Four-photon Rabi model with a Kerr term: can a converged truncation be trusted?

A doublet (σz = ±1, σ₊ = σ₋† = |↑⟩⟨↓|) couples to an untruncated oscillator a. In units of a's quantum,
H = a†a + 2.5σz + 0.0125a†²a² + 0.005(a⁴ + a†⁴)(σ₊ + σ₋).
Among the states that H connects to |2,↓⟩ (two quanta), the lowest level seems to settle when a few are kept. Is that plateau the sector's ground energy?

Bounds are rounded outwards (lower ones down, upper ones up). Gaps and percentages come from the printed numbers, and the percentage for the plateau is rounded up.

a⁴σ₊ annihilates |2,↓⟩, and a†⁴σ₊ and a†⁴σ₋ alternately generate |2,↓⟩, |6,↑⟩, |10,↓⟩, |14,↑⟩, |18,↓⟩, …. In this chain d(n) = ⟨n|H|n⟩ and β(n) = ⟨n−1|H|n⟩², counting sites from 0.
|8j+2,↓⟩: d(2j) = (8j+2) − 2.5 + 0.0125(8j+2)(8j+1) = 0.8j² + 8.3j − 0.475, β(2j) = 0.000025(8j+2)(8j+1)(8j)(8j−1).
|8j+6,↑⟩: d(2j+1) = (8j+6) + 2.5 + 0.0125(8j+6)(8j+5) = 0.8j² + 9.1j + 8.875, β(2j+1) = 0.000025(8j+6)(8j+5)(8j+4)(8j+3).
Thus d = −0.475, 8.875, 8.625, 18.775, 19.325, 30.275, 31.625, 43.375, … and β = 0, 0.009, 0.126, 0.6006, 1.836, 4.389, 8.97, 16.443, ….

Cut after sites 1, 2, 3, 4, 6 and 8, the chain gives the upper bounds −0.47596246, −0.47596389, −0.47596389, −0.47596389, −0.47596389 and −0.47596389.

Further along, a flat wave of alternating sign has about this energy:
n | (d(n) + d(n+1))/2 | β(n+1) | β(n+2) | mean d minus both √β
2 | 13.7 | 0.6006 | 1.836 | 11.6
4 | 24.8 | 4.389 | 8.97 | 19.7
10 | 67.7 | 97.911 | 138.18 | 46.1
20 | 171.2 | 1274.133 | 1533.114 | 96.4
40 | 498.2 | 18304.737 | 20151.222 | 221
100 | 2439.2 | 669279.429 | 696148.266 | 787
200 | 8874.2 | 10472310.849 | 10682144.406 | 2370
400 | 33744.2 | 165690829.689 | 167349280.686 | 7936

For any weight q > 0, a link can lower the energy by at most qψ(n)² + (β/q)ψ(n−1)², by a completed square. So H ≥ diag R, with R(n) = d(n) − q(n) − β(n+1)/q(n+1) and q(0) = 0. The weights q(2j) = 0.01(8j+2)(8j+1) and q(2j+1) = 0.01(8j+6)(8j+5) give, for n ≥ 1,
R(2j) = 0.8j² + 8.3j − 0.475 − 0.01(8j+2)(8j+1) − 0.0025(8j+4)(8j+3) = 7.92j − 0.525,
R(2j+1) = 0.8j² + 9.1j + 8.875 − 0.01(8j+6)(8j+5) − 0.0025(8j+8)(8j+7) = 7.92j + 8.435.
So the lowest energy is E ≥ R(0) = −0.505.

Now keep up to 4 sites exact. Beyond site 3, R(n) ≥ R(4) = 15.315 ≥ x = −0.47598, so there the pivots of H − x, eliminated inwards by p(n) = d(n) − x − β(n+1)/p(n+1), are at least q(n). From q(4) = 3.06, rounding down:
p(3): 19.25098 − 1.836/3.06 → 18.65098
p(2): 9.10098 − 0.6006/18.65098 → 9.06877
p(1): 9.35098 − 0.126/9.06877 → 9.33708
p(0): 0.00098 − 0.009/9.33708 → 0.00001
All are positive, so E ≥ −0.47598. Each row below is a separate certificate, whose pivots keep more digits than the worked ones. With S = d(0) − E ≈ 9.64e-4:
last site kept | lower (pivots) | upper (chain cut there) | gap/S | time
1 | −0.475978 | −0.475962 | 0.017 | 5 ms
2 | −0.475963949 | −0.475963894 | 5.7e-5 | 5 ms
3 | −0.4759638999 | −0.4759638996 | 3.1e-7 | 5 ms

So the plateau is the lowest level, to within 0.002% of S. The last trial state peaks on site 0, |2,↓⟩, with ⟨a†a⟩ ≈ 2.00 and ⟨σz⟩ ≈ −1.000 (uncertified). The first bound is short by 3012% of S.